Classical Heisenberg spins on the bcc lattice, with J₁, J₂, J₄ and J₅

The infinite bcc lattice consists of the integer points (x, y, z) with all three coordinates even or all odd, with metric R² = x² + y² + z². Each site has a classical unit vector S in three dimensions, and H = Σ J Sᵢ·Sⱼ, counting each pair once, with couplings labelled by symmetry class.

class | R² | example | pairs per site
1 | 3 | (0,0,0) to (1,1,1) | 4
2 | 4 | (0,0,0) to (2,0,0) | 3
4 | 11 | (0,0,0) to (3,1,1) | 12
5 | 12 | (0,0,0) to (2,2,2) | 4

Bound the ground-state energy per site, E₀, for (J₁, J₂, J₄, J₅) = (10, 2, −1, 2), (−4, −1, −1, 1), (20, 10, 1, −3) and (5, −2, −1, 2).

Decimal bounds are rounded outwards (lower ones down, upper ones up). The field that saturates the spins is rounded up, and gaps come from the printed bounds.

The Luttinger–Tisza method relaxes |S| = 1 on every site to ⟨|S|²⟩ = 1 on average. The energy is then a quadratic form in Fourier modes, so E₀ ≥ min λ(k), where λ is Λ = ½ Σ J e^(ik·r), summed over the separations r. Here k·r = ux + vy + wz.
Λ = 4J₁ cos u cos v cos w + J₂(cos 2u + cos 2v + cos 2w) + 4J₄(cos 3u cos v cos w + cos u cos 3v cos w + cos u cos v cos 3w) + 4J₅ cos 2u cos 2v cos 2w

Symmetric points of the zone give:
k₁ = (0°, 0°, 0°): 4J₁ + 3J₂ + 12J₄ + 4J₅
k₂ = (180°, 0°, 0°): 3J₂ + 4J₅ − 4J₁ − 12J₄
k₃ = (90°, 90°, 0°): 4J₅ − J₂
k₄ = (90°, 90°, 90°): −3J₂ − 4J₅

For (10, 2, −1, 2), in terms of each class's mean C = ⟨Sᵢ·Sⱼ⟩, the energy per site is E = 40C₁ + 6C₂ − 12C₄ + 8C₅ ≥ −66. A squared sum of the spins a, b, c, … of a cluster is never negative, and averaging it over the cluster's symmetry images constrains these means. Brackets give the classes of its pairs. Elaborate squares can do better than simple ones, but are listed only where they match the best bound from λ.
On the 5-site cluster a (0,0,0), b (2,0,0), c (0,2,0), d (−1,−1,1), e (1,1,1) [ad, ae, be, ce in class 1; ab, ac in 2; bc, de in a further class 3, with R² = 8; bd, cd in 4], L₁ = ⟨|b + c + e − a − d|²⟩ = 5 + 4C₁ − 4C₂ − 4C₄ ≥ 0.
On the tetrahedron a (0,0,0), b (2,0,0), c (1,−1,1), d (1,1,1) [ac, ad, bc, bd in 1; ab, cd in 2], ⟨|a + b + c + d|²⟩ = 4 + 8C₁ + 4C₂, so L₂ = 1 + 2C₁ + C₂ ≥ 0.
On a (1,1,−1), b (−2,0,0), c (0,0,0), d (1,−1,1), e (0,2,2) [ac, cd in 1; bc in 2; ad, ce in 3; ab, ae, bd, de in 4; be in 5], L₃ = ⟨|a − b + c + d − e|²⟩ = 5 + 4C₁ − 2C₂ − 8C₄ + 2C₅ ≥ 0.
On (0,0,0), (1,1,1), (2,2,2) [ab, bc in 1; ac in 5], L₄ = ⟨|a + b + c|²⟩ = 3 + 4C₁ + 2C₅ ≥ 0. So E + 141/5 = (3/5)L₁ + (54/5)L₂ + (6/5)L₃ + (14/5)L₄ ≥ 0.
In floating point, λ = 42, −14, 6, −14 at the symmetric points. A numerical search suggests the line k = (180° − q, q, q). Along it, with t = cos q, λ = 64t⁶ + 48t⁵ − 96t⁴ − 76t³ + 60t² − 14, which is least at t = 0.8557. The least found is −22.0090, at k = (148.8°, 31.2°, 31.2°). A grid of N steps along each reciprocal period misses at most B(2π/N)²/8, where B sums bounds on Λ's second derivatives in those phases. With B = 186, the grids N = 8, 64, 8192 (refined only where needed, in interval arithmetic) have the least λ = −21.7279, −21.9912, −22.0090, and so prove E₀ ≥ −36.1, −22.22, −22.0091, in 1 s.
Coplanar spins at azimuth k·r on the site at r, with k = (148.8°, 31.2°, 31.2°), all at polar angle 90° (as whenever none is given), have C = (−0.6258256, 0.4632960, 0.0459406, 0.0994434) and E ≤ −22.0089. So −22.0091 ≤ E₀ ≤ −22.0089. Relative to the size of the upper bound, the gaps were 200% (bonds), 28% (squares) and 0.00091% (Luttinger–Tisza, all from the grid and rounding). The lower bound used only ⟨|S|²⟩ = 1, so it holds for every mode. The uniform mode has eigenvalue 42, so at magnetization M, E ≥ −22.0091 + 64.0091M², and a field h ≥ 128.02, which adds −hM, saturates the spins.

For (−4, −1, −1, 1), E = −16C₁ − 3C₂ − 12C₄ + 4C₅ ≥ −35.
On (−2,0,0), (1,1,1), (0,2,2) [bc in 1; ab in 4; ac in 5], ⟨|a − 2b + c|²⟩ = 6 − 4C₁ − 4C₄ + 2C₅, so L₅ = 3 − 2C₁ − 2C₄ + C₅ ≥ 0. So E + 27 = 4L₅ + 8(1 − C₁) + 3(1 − C₂) + 4(1 − C₄) ≥ 0.
Here λ = −27, 29, 5, −1 at the symmetric points. The least found is −27, at k₁.
Collinear spins with k = (0°, 0°, 0°) have C = (1, 1, 1, 1) and E = −27. So E₀ = −27. The gaps were 30% (bonds) and 0 (squares).

For (20, 10, 1, −3), E = 80C₁ + 30C₂ + 12C₄ − 12C₅ ≥ −134. Better, E + 74 = 30L₂ + 20(1 + C₁) + 12(1 + C₄) + 12(1 − C₅) ≥ 0.
Here λ = 110, −74, −22, −18 at the symmetric points. The least found is −74, at k₂.
Collinear spins with k = (180°, 0°, 0°) have C = (−1, 1, −1, 1) and E = −74. So E₀ = −74. The gaps were 81% (bonds) and 0 (squares).

For (5, −2, −1, 2), E = 20C₁ − 6C₂ − 12C₄ + 8C₅ ≥ −46.
On a (0,0,0), b (2,0,0), c (0,2,0), d (3,3,1), e (0,0,2), f (2,2,2), g (3,1,3), k (1,3,3) [df, fg, fk in 1; ab, ac, ae in 2; bc, be, bf, ce, cf, dg, dk, ef, gk in 3; bd, bg, cd, ck, eg, ek in 4; af in 5; ad, ag, ak, bk, cg, de in a further class 7, with R² = 19], L₆ = ⟨|a − b − c + d − e + 2f + g + k|²⟩ = 11 + 12C₁ − 6C₂ − 12C₄ + 4C₅ ≥ 0. So E + 17 = 2L₄ + L₆ ≥ 0.
Here λ = 10, −6, 10, −2 at the symmetric points. A numerical search suggests the line k = (q, 0, 0). Along it, with t = cos q, λ = −16t³ + 12t² + 24t − 10, which is least at t = −1/2. The least found is −17, at k = (120°, 0°, 0°).
Coplanar spins with k = (120°, 0°, 0°) have C = (−1/2, 1/2, 0, −1/2) and E = −17. So E₀ = −17. The gaps were 171% (bonds) and 0 (squares).